30 free fermions in an undecomino

A B C · ·
D E F G H
I J K · ·

A to K are unit squares. Spinless fermions fill the lowest 30 levels λₙ of the continuum −∇² in their union, which has hard walls. Bound each level and the total energy. Which particle numbers close a shell?

Bounds, including those on the gaps between levels, are rounded outwards (lower ones down, upper ones up). Gaps and percentages come from the printed bounds.

With area 11, the Li–Yau bound on the sum is 2π×30²/11 ≥ 514.0. Cutting the region into rectangles, and freeing each side that isn't entirely wall, lowers every level. A rectangle's levels are π² times the sum of (half-waves/length)² along x and y:

piece | size | hard on | levels/π²
ABCDEFIJK | 3×3 | left, bottom, top | (1/6)² + (1/3)² = 5/36; (1/2)² + (1/3)² = 13/36; (1/6)² + (2/3)² = 17/36; (1/2)² + (2/3)² = 25/36; (5/6)² + (1/3)² = 29/36; (1/6)² + 1 = 37/36; (5/6)² + (2/3)² = 41/36; (1/2)² + 1 = 5/4; (7/6)² + (1/3)² = 53/36; (5/6)² + 1 = 61/36; (1/6)² + (4/3)² = 65/36; (7/6)² + (2/3)² = 65/36; (1/2)² + (4/3)² = 73/36; (7/6)² + 1 = 85/36; (3/2)² + (1/3)² = 85/36; (5/6)² + (4/3)² = 89/36; (3/2)² + (2/3)² = 97/36; (1/6)² + (5/3)² = 101/36; (1/2)² + (5/3)² = 109/36; (7/6)² + (4/3)² = 113/36; (3/2)² + 1 = 13/4; (5/6)² + (5/3)² = 125/36; (11/6)² + (1/3)² = 125/36; (11/6)² + (2/3)² = 137/36; (1/6)² + 2² = 145/36; (3/2)² + (4/3)² = 145/36; too high: (7/6)² + (5/3)² = 149/36
GH | 2×1 | right, bottom, top | (1/4)² + 1 = 17/16; (3/4)² + 1 = 25/16; (5/4)² + 1 = 41/16; (1/4)² + 2² = 65/16; (7/4)² + 1 = 65/16; too high: (3/4)² + 2² = 73/16

Hard partitions raise every level:

piece | size | levels/π²
ABCDEFIJK | 3×3 | (1/3)² + (1/3)² = 2/9; (1/3)² + (2/3)² = 5/9; (2/3)² + (1/3)² = 5/9; (2/3)² + (2/3)² = 8/9; (1/3)² + 1 = 10/9; 1 + (1/3)² = 10/9; (2/3)² + 1 = 13/9; 1 + (2/3)² = 13/9; (1/3)² + (4/3)² = 17/9; (4/3)² + (1/3)² = 17/9; 1 + 1 = 2; (2/3)² + (4/3)² = 20/9; (4/3)² + (2/3)² = 20/9; 1 + (4/3)² = 25/9; (4/3)² + 1 = 25/9; (1/3)² + (5/3)² = 26/9; (5/3)² + (1/3)² = 26/9; (2/3)² + (5/3)² = 29/9; (5/3)² + (2/3)² = 29/9; (4/3)² + (4/3)² = 32/9; 1 + (5/3)² = 34/9; (5/3)² + 1 = 34/9; (1/3)² + 2² = 37/9; 2² + (1/3)² = 37/9; (2/3)² + 2² = 40/9; 2² + (2/3)² = 40/9; too high: (4/3)² + (5/3)² = 41/9
GH | 2×1 | (1/2)² + 1 = 5/4; 1 + 1 = 2; (3/2)² + 1 = 13/4; (1/2)² + 2² = 17/4; too high: 1 + 2² = 5

Crouzeix–Raviart levels μₙ on triangles of diameter at most h give 1/λₙ ≤ 1/μₙ + (0.1893h)² (Liu). This proves λ₃₄ ≥ 46.4, which lets the Lehmann–Goerisch method turn 33 piecewise polynomial Ritz functions into lower bounds. Level by level, there are four lower bounds and two upper ones:

n | ≥ cut | ≥ enclosing 5×3 box | ≥ Liu | ≥ Lehmann | ≤ Ritz | ≤ partitioned
1 | 1.37 | 1.49 | 2.10 | 2.1099 | 2.1100 | 2.20
2 | 3.56 | 2.67 | 5.06 | 5.0906 | 5.0907 | 5.49
3 | 4.66 | 4.64 | 5.45 | 5.4725 | 5.4726 | 5.49
4 | 6.85 | 4.78 | 8.69 | 8.7284 | 8.7285 | 8.78
5 | 7.95 | 5.96 | 9.38 | 9.4637 | 9.4638 | 10.97
6 | 10.14 | 7.41 | 10.91 | 10.9645 | 10.9646 | 10.97
7 | 10.48 | 7.93 | 11.82 | 11.8877 | 11.8878 | 12.34
8 | 11.24 | 10.26 | 13.85 | 13.9288 | 13.9289 | 14.26
9 | 12.33 | 10.70 | 14.06 | 14.1444 | 14.1445 | 14.26
10 | 14.53 | 10.96 | 15.52 | 15.6482 | 15.6483 | 18.65
11 | 15.42 | 11.44 | 18.44 | 18.6081 | 18.6082 | 18.65
12 | 16.72 | 13.42 | 18.86 | 19.0129 | 19.0131 | 19.74
13 | 17.82 | 14.25 | 19.60 | 19.7392 | 19.7393 | 19.74
14 | 17.82 | 15.30 | 21.33 | 21.5583 | 21.5585 | 21.94
15 | 20.01 | 16.18 | 21.74 | 21.9315 | 21.9316 | 21.94
16 | 23.30 | 17.94 | 24.06 | 24.3114 | 24.3115 | 27.42
17 | 23.30 | 18.59 | 26.75 | 27.0439 | 27.0443 | 27.42
18 | 24.39 | 19.12 | 27.38 | 27.6824 | 27.6828 | 28.52
19 | 25.29 | 19.73 | 28.11 | 28.5009 | 28.5011 | 28.52
20 | 26.59 | 20.44 | 29.44 | 29.8095 | 29.8099 | 31.81
21 | 27.68 | 21.09 | 30.82 | 31.2825 | 31.2831 | 31.81
22 | 29.88 | 23.73 | 31.36 | 31.7830 | 31.7837 | 32.08
23 | 30.97 | 23.86 | 33.90 | 34.3568 | 34.3587 | 35.10
24 | 32.07 | 24.08 | 35.33 | 35.8228 | 35.8248 | 37.29
25 | 34.26 | 26.36 | 36.71 | 37.2290 | 37.2321 | 37.29
26 | 34.26 | 27.41 | 37.96 | 38.6150 | 38.6183 | 40.58
27 | 37.55 | 27.81 | 39.38 | 40.1652 | 40.1691 | 40.58
28 | 39.75 | 28.99 | 40.01 | 40.7962 | 40.8008 | 41.95
29 | 39.75 | 29.21 | 41.79 | 42.6028 | 42.6131 | 43.87
30 | 40.09 | 29.65 | 42.44 | 43.2069 | 43.2196 | 43.87

Below, bracketing sums the cut and partitioned columns, and the finer Liu row and the last row sum theirs. The other rows are separate runs. Rows with a polynomial degree use Lehmann–Goerisch and Ritz, on meshes that are plain or graded towards the re-entrant corners. Liu's totals are compared with the last upper bound.

method | size | total ≥ | total ≤ | gap/upper | time
bracketing | 2 and 2 pieces | 640 | 734 | 13% | –
Liu, h = 0.35 | 496 edges | 591.4 | – | 17% | 0.1 s
Liu, h = 0.088 | 8320 edges | 702.2 | – | 1.3% | 1.5 s
degree 2 | 145 functions | no bound, as Ritz value 33 is 52.30 | 756.2 | – | 10 ms
degree 3 | 349 functions | 663 | 716 | 7.4% | 40 ms
degree 3, graded | 553 functions | 670 | 716 | 6.4% | 60 ms
degree 5, graded | 2181 functions | 711.497 | 711.544 | 0.0066% | 0.2 s

With λ₃₁ ≥ 43.8374, the lower bounds' mean spacing is 1.39. The widest proved gaps follow three particles (at least 3.25, or 2.3 spacings), one particle (at least 2.98, or 2.1 spacings) and ten particles (at least 2.95, or 2.1 spacings). Even the narrowest, after eight particles, is at least 0.21, so all 30 levels are simple.